One electron on the bare nuclei of C₃H₄S (SMILES C=C=CS)

The 8 nuclei of C₃H₄S are fixed by this idealized Z-matrix, in bohr and degrees:
C1
C2 C1 2.45
C3 C2 2.45 C1 180
S4 C3 3.25 C2 120
H5 C1 2.05 C2 121 S4 90
H6 C1 2.05 C2 121 H5 180
H7 C3 2.05 C2 121 S4 180
H8 S4 2.55 C3 99 C2 0
One nonrelativistic electron in ℝ³ has H = −½Δ − Σ Zᵢ/rᵢ in atomic units. We enclose the deepest levels of this ion, C₃H₄S³⁷⁺.

Bounds are rounded outwards (lower ones down, upper ones up). Percentages come from the printed numbers.

Near a nucleus Z, the other 7 attract by Φ + U₁ + U₂ + …, where the multipole Uₗ has the angular mean square (Mₗrˡ)²/(2l+1), so M₁ is the field. Its 1s level should be near e = −Z²/2 − Φ. Distances are shown rounded, but all sums use them unrounded.
S4: Φ = 6/7.11 + 6/4.95 + 6/3.25 + 2×1/8.28 + 1/4.61 + 1/2.55 ≈ 4.753, so e ≈ −132.753. The fields, 0.57 from C3, 0.24 from C2, 0.15 from H8, 0.12 from C1 and 3 more, combine to M₁ = 0.982; M₂ = 0.212 and M₃ = 0.068.

Cutting space into disjoint balls and their exterior, with Neumann conditions, lowers every level. For a nucleus alone in a ball of radius d, the slopes of hydrogen's regular s and p solutions at Zd give floors, in units of Z²: S (d = 1) has its first two levels above −0.501×256 and −0.126×256; C (d = 0.7) has no level under −0.522×36; H (d = 0.6) has no level under −2.557. In S4's ball the others attract by at most Σ Z/(distance − 1) ≈ 6/6.11 + 6/3.95 + 6/2.25 + 2×1/7.28 + 1/3.61 + 1/1.55, which rounds up to 6.4. The exterior's potential is harmonic, so it is lowest on some ball's surface. For each ball, here are that attraction, the floors under its first two levels, and the floor under the potential on its surface.
ball | others | first | second | surface
C1 | 9.2 | −28.0 | – | −17.8
C2 | 11.8 | −30.6 | – | −20.4
C3 | 12.6 | −31.4 | – | −21.2
S4 | 6.4 | −134.7 | −38.7 | −22.4
H8 (the worst H) | 12.7 | −15.3 | – | −14.4
So at most one level lies under ρ = −38.7, set by S4's second level, and the ground energy is at least −134.7, against −722 for the united atom. The balls tried give no ρ a full hartree above the 1s levels of C, so those aren't enclosed.

With that count, Temple's lower bound lies about σ²/(−38.7 − e) under the energy of a trial function with variance σ². A plain 1s has σ² ≈ M₁²/Z² + 9M₂²/2Z⁴ + 45M₃²/Z⁶. The factor 1 + Σ Uₗ(1/(lZ²) + r/((l+1)Z)), over l ≤ L, cancels those multipoles and gains about 9M₁²/4Z⁴ + 15M₂²/2Z⁶ + 525M₃²/8Z⁸.
S4: σ² ≈ 0.982²/256 + 0.212²/14564 + 0.068²/372827 ≈ 0.0038, and with every remainder bounded it is at most 0.0038, costing 0.0038/94.1 = 4.0×10⁻⁵. Polarizing gains 3.3×10⁻⁵ + 2.0×10⁻⁸ + 7.1×10⁻¹¹, and leaves σ² ≤ 3.3×10⁻⁶, 2.2×10⁻⁸, 8.0×10⁻⁹ for L = 1, 2, 3.

Temple's and Ritz's bounds take 90 ms of interval arithmetic. The table has the level's enclosure without polarization, its widths before rounding as L grows, and the best enclosure.
level | near | L=0 | widths at L=1, 2, 3 | best | width/Φ
1 | S4 | [−132.752937, −132.752896] | 4×10⁻⁸, 2×10⁻¹⁰, 8×10⁻¹¹ | [−132.752929504, −132.752929503] | 2×10⁻⁸%

To more digits S4's e is in [−132.7528964, −132.7528963], so level 1 lies between 3.31×10⁻⁵ and 3.33×10⁻⁵ below it. The balls' −134.7 was 1.5% too low.